Density-matrix bounds for H₂NB as the orbital space grows

The model geometry is planar C2v, with these bond lengths in Å: B–N 1.38; each N–H 1.02. Angle: H1–N–H2 115°. H(M) is the Coulomb Hamiltonian of 10 electrons in the 5 highest filled orbitals of restricted Hartree–Fock/cc-pVDZ and the first M − 5 of their MP2 natural virtual orbitals, with 2 inner orbitals (2 a₁) kept full. This finite model is defined by its integrals in double precision, and its lower bounds say nothing about the continuum.

Orbitals (C2v labels; main atomic weights; outer means beyond the valence shells):
1 (a₁): σ(B–N, N–H); N 2s 62%, H 1s 22%
2 (a₁): σ(B–N); N 2p 64%, B 2s 16%
3 (b₂): σ(N–H); N 2p 61%, H 1s 36%
4 (b₁): π(B–N); N 2p 83%, B 2p 16%
5 (a₁): on B; B 2s 58%, B 2p 36%
6 (b₁): π*(B–N); B 2p 71%, N 2p 16%, non-valence 13%
7 (b₂): σ*(N–H); B 2p 52%, N 2p 23%
8 (a₁): σ*(B–N); H 1s 33%, N 2p 31%, B 2p 18%
9 (b₂): σ*(N–H); H 1s 41%, B 2p 41%
10 (a₁): σ*(B–N, N–H); N 2s 35%, B 2p 27%, H 1s 24%
11 (b₁): outer

E(M) is its lowest singlet eigenvalue, in millihartree (mEh) from the Hartree–Fock determinant Φ, at −80.2493 hartree. How tight are the lower bounds at M = 6, 7, 8, 9, 10 and 11, and does a bound for one space hold in the next?

Energy bounds are rounded outwards (lower ones down, upper ones up), and the tabulated MP2, CCSD and CCSD(T) energies towards E. The gaps and percentages that follow come from the printed numbers, and are rounded up where marked ≤.

⟨H⟩ is linear in the one- and two-electron density matrices (the moments), so its minimum under conditions that every state obeys is a lower bound, here certified in interval arithmetic. The minimizing moments are called the optimum. With annihilators a, occupations n = a†a and their total N, ⟨B†B⟩ ≥ 0 for any linear combination B of monomials aa (D), a†a† (Q) or a†a (G). For aaa (T1) or a†aa (T2), the three-electron terms cancel in ⟨B†B + BB†⟩ ≥ 0. The moments are spin-invariant, and obey the sum rules ⟨X(N − 10)⟩ = ⟨XS_z⟩ = 0 for X = 1 or a†a.

The MP2 occupations of orbitals 6 to 11 are 0.032, 0.021, 0.019, 0.018, 0.017, 0.0091. Full CI gives the trial states Ψ, which are numerically exact.
M | determinants | totally symmetric singlet functions | distinct moments | E ≤
6 | C(6,5)² = 36 | 10 | 135 | −14.9237
7 | C(7,5)² = 441 | 60 | 209 | −29.8460
8 | C(8,5)² = 3,136 | 328 | 352 | −58.0050
9 | C(9,5)² = 15,876 | 1,408 | 534 | −79.619
10 | C(10,5)² = 63,504 | 5,072 | 821 | −116.167
11 | C(11,5)² = 213,444 | 15,548 | 1,111 | −130.418

Lower bounds, each with its gap over the correlation energy −E(M) and its seconds:
M | DQ | DQG | DQG+T1 | DQG+T1+T2
6 | −14.9238 (≤ 0.00068%, 0.03) | −14.9238 (≤ 0.00068%, 0.08) | −14.9238 (≤ 0.00068%, 0.1) | −14.9238 (≤ 0.00068%, 0.4)
7 | −77.2 (159%, 0.07) | −30.981 (3.8%, 0.1) | −30.369 (1.8%, 0.2) | −29.8643 (0.061%, 1.1)
8 | −302 (421%, 0.09) | −62.17 (7.2%, 0.2) | −60.31 (4.0%, 0.8) | −58.1534 (0.26%, 4.2)
9 | −659 (728%, 0.4) | −95.34 (20%, 0.6) | −85.20 (7.0%, 1.5) | −79.978 (0.45%, 7.0)
10 | −1642 (1313%, 0.5) | −148.8 (28%, 0.8) | −127.19 (9.5%, 1.9) | −116.846 (0.58%, 15)
11 | −1833 (1305%, 1.1) | −170.5 (31%, 1.7) | −146.36 (12%, 5.7) | −131.339 (0.71%, 46)
At M = 6 there are only two holes, for which Q is exact.

At M = 7 (moments are uncertified), the DQG optimum violates T1, for example on orbitals 4 [π(B–N)], 5 [on B] and 6 [π*(B–N)]. Take B₁ = a₅↑a₄↓a₄↑ and B₂ = a₆↓a₆↑a₅↑ (braces are anticommutators).
rounded mean of | Ψ | DQG
{B₁†, B₁} = n₄↑n₄↓n₅↑ + (1−n₄↑)(1−n₄↓)(1−n₅↑) = 1 − n₄↑ − n₄↓ − n₅↑ + n₄↑n₄↓ + n₄↑n₅↑ + n₄↓n₅↑ | 0.9823 | 0.9841
{B₂†, B₂} = n₅↑n₆↑n₆↓ + (1−n₅↑)(1−n₆↑)(1−n₆↓) | 0.0103 | 0.0090
{B₁†, B₂} = [n₅↑ + (1−n₅↑)]a†₄↑a†₄↓a₆↓a₆↑ = a†₄↑a†₄↓a₆↓a₆↑ | −0.0930 | −0.0988
In the last column the cross term's size exceeds the Cauchy–Schwarz limit √(0.9841×0.0090) = 0.0941. For B = B₁ + 9B₂, ⟨B†B + BB†⟩ = 0.9841 + 81×0.0090 − 18×0.0988 = −0.0653, against 0.1426 in Ψ. Alone, this 2×2 block gives E ≥ −30.953, closing 2.5% of the gap.

At M = 7, the DQG optimum violates T2, for example on orbitals 4 [π(B–N)], 5 [on B] and 6 [π*(B–N)]. Take B₁ = a†₆↓a₅↑a₄↑ and B₂ = a†₄↓a₆↑a₅↑.
rounded mean of | Ψ | DQG
{B₁†, B₁} = n₄↑n₅↑(1−n₆↓) + (1−n₄↑)(1−n₅↑)n₆↓ = n₆↓ + n₄↑n₅↑ − n₄↑n₆↓ − n₅↑n₆↓ | 0.9819 | 0.9837
{B₂†, B₂} = (1−n₄↓)n₅↑n₆↑ + n₄↓(1−n₅↑)(1−n₆↑) | 0.0100 | 0.0089
{B₁†, B₂} = [n₅↑ + (1−n₅↑)]a†₄↑a†₄↓a₆↓a₆↑ = a†₄↑a†₄↓a₆↓a₆↑ | −0.0930 | −0.0988
In the last column the cross term's size exceeds the Cauchy–Schwarz limit √(0.9837×0.0089) = 0.0936. For B = B₁ + 9B₂, ⟨B†B + BB†⟩ = 0.9837 + 81×0.0089 − 18×0.0988 = −0.0738, against 0.1179 in Ψ. Alone, this 2×2 block gives E ≥ −30.924, closing 5.0% of the gap.

At M = 8, the DQG optimum violates T1, for example on orbitals 2 [σ(B–N)], 5 [on B], 6 [π*(B–N)] and 7 [σ*(N–H)]. Take B₁ = a₇↑a₆↑a₂↓ and B₂ = a₇↑a₆↑a₅↓.
rounded mean of | Ψ | DQG
{B₁†, B₁} = n₂↓n₆↑n₇↑ + (1−n₂↓)(1−n₆↑)(1−n₇↑) = 1 − n₂↓ − n₆↑ − n₇↑ + n₂↓n₆↑ + n₂↓n₇↑ + n₆↑n₇↑ | 0.0046 | 0.0064
{B₂†, B₂} = n₅↓n₆↑n₇↑ + (1−n₅↓)(1−n₆↑)(1−n₇↑) | 0.0016 | −0.0003
{B₁†, B₂} = [n₆↑n₇↑ − (1−n₆↑)(1−n₇↑)]a†₂↓a₅↓ = −(1 − n₆↑ − n₇↑)a†₂↓a₅↓ | 0.0013 | 0.0028
The last column's −0.0003 for B₂ is already impossible, and the cross term makes it worse. For B = B₁ − 2B₂, ⟨B†B + BB†⟩ = 0.0064 − 4×0.0003 − 4×0.0028 = −0.0060, against 0.0058 in Ψ. Alone, this 2×2 block gives E ≥ −62.05, closing 2.9% of the gap.

At M = 8, the DQG optimum violates T2, for example on orbitals 4 [π(B–N)], 5 [on B] and 7 [σ*(N–H)]. Take B₁ = a†₅↓a₇↑a₄↓ and B₂ = a†₄↑a₇↑a₅↑.
rounded mean of | Ψ | DQG
{B₁†, B₁} = n₄↓(1−n₅↓)n₇↑ + (1−n₄↓)n₅↓(1−n₇↑) = n₅↓ − n₄↓n₅↓ + n₄↓n₇↑ − n₅↓n₇↑ | 0.0127 | 0.0140
{B₂†, B₂} = (1−n₄↑)n₅↑n₇↑ + n₄↑(1−n₅↑)(1−n₇↑) | 0.0035 | 0.0005
{B₁†, B₂} = [n₇↑ + (1−n₇↑)]a†₄↑a†₄↓a₅↓a₅↑ = a†₄↑a†₄↓a₅↓a₅↑ | 0.0038 | 0.0049
In the last column the cross term's size exceeds the Cauchy–Schwarz limit √(0.0140×0.0005) = 0.0026. For B = B₁ − 2B₂, ⟨B†B + BB†⟩ = 0.0140 + 4×0.0005 − 4×0.0049 = −0.0036, against 0.0115 in Ψ. Alone, this 2×2 block gives E ≥ −62.13, closing 1.0% of the gap.

The best bounds enclose the fall in E at each step. The last two columns name the first trial state that lies below the smaller space's lower bound.
step | at least | at most | undercuts DQG | undercuts DQ
6 → 7 | −14.9238 − (−29.8460) = 14.9222 | −14.9237 − (−29.8643) = 14.9406 | M = 7 | M = 7
7 → 8 | −29.8643 − (−58.0050) = 28.1407 | −29.8460 − (−58.1534) = 28.3074 | M = 8 | M = 9
8 → 9 | −58.1534 − (−79.619) = 21.4656 | −58.0050 − (−79.978) = 21.973 | M = 9 | none here
9 → 10 | −79.978 − (−116.167) = 36.189 | −79.619 − (−116.846) = 37.227 | M = 10 | none here
10 → 11 | −116.846 − (−130.418) = 13.572 | −116.167 − (−131.339) = 15.172 | none here | none here
So a bound does not carry over: the best one for M = 6, 7, 8, 9 or 10 is provably false in the next space.

Floating-point approximations, and the side of E(M) on which the bounds put them:
M | MP2 | CCSD | CCSD(T)
6 | −10.3 above | −14.9237 undecided | −14.9237 undecided
7 | −24.1 above | −29.51 above | −29.772 above
8 | −52.4 above | −57.42 above | −57.843 above
9 | −65.6 above | −78.72 above | −79.35 above
10 | −98.0 above | −114.66 above | −115.71 above
11 | −111.0 above | −128.4 above | −129.88 above
With all 31 virtual orbitals, MP2 gives −232.5.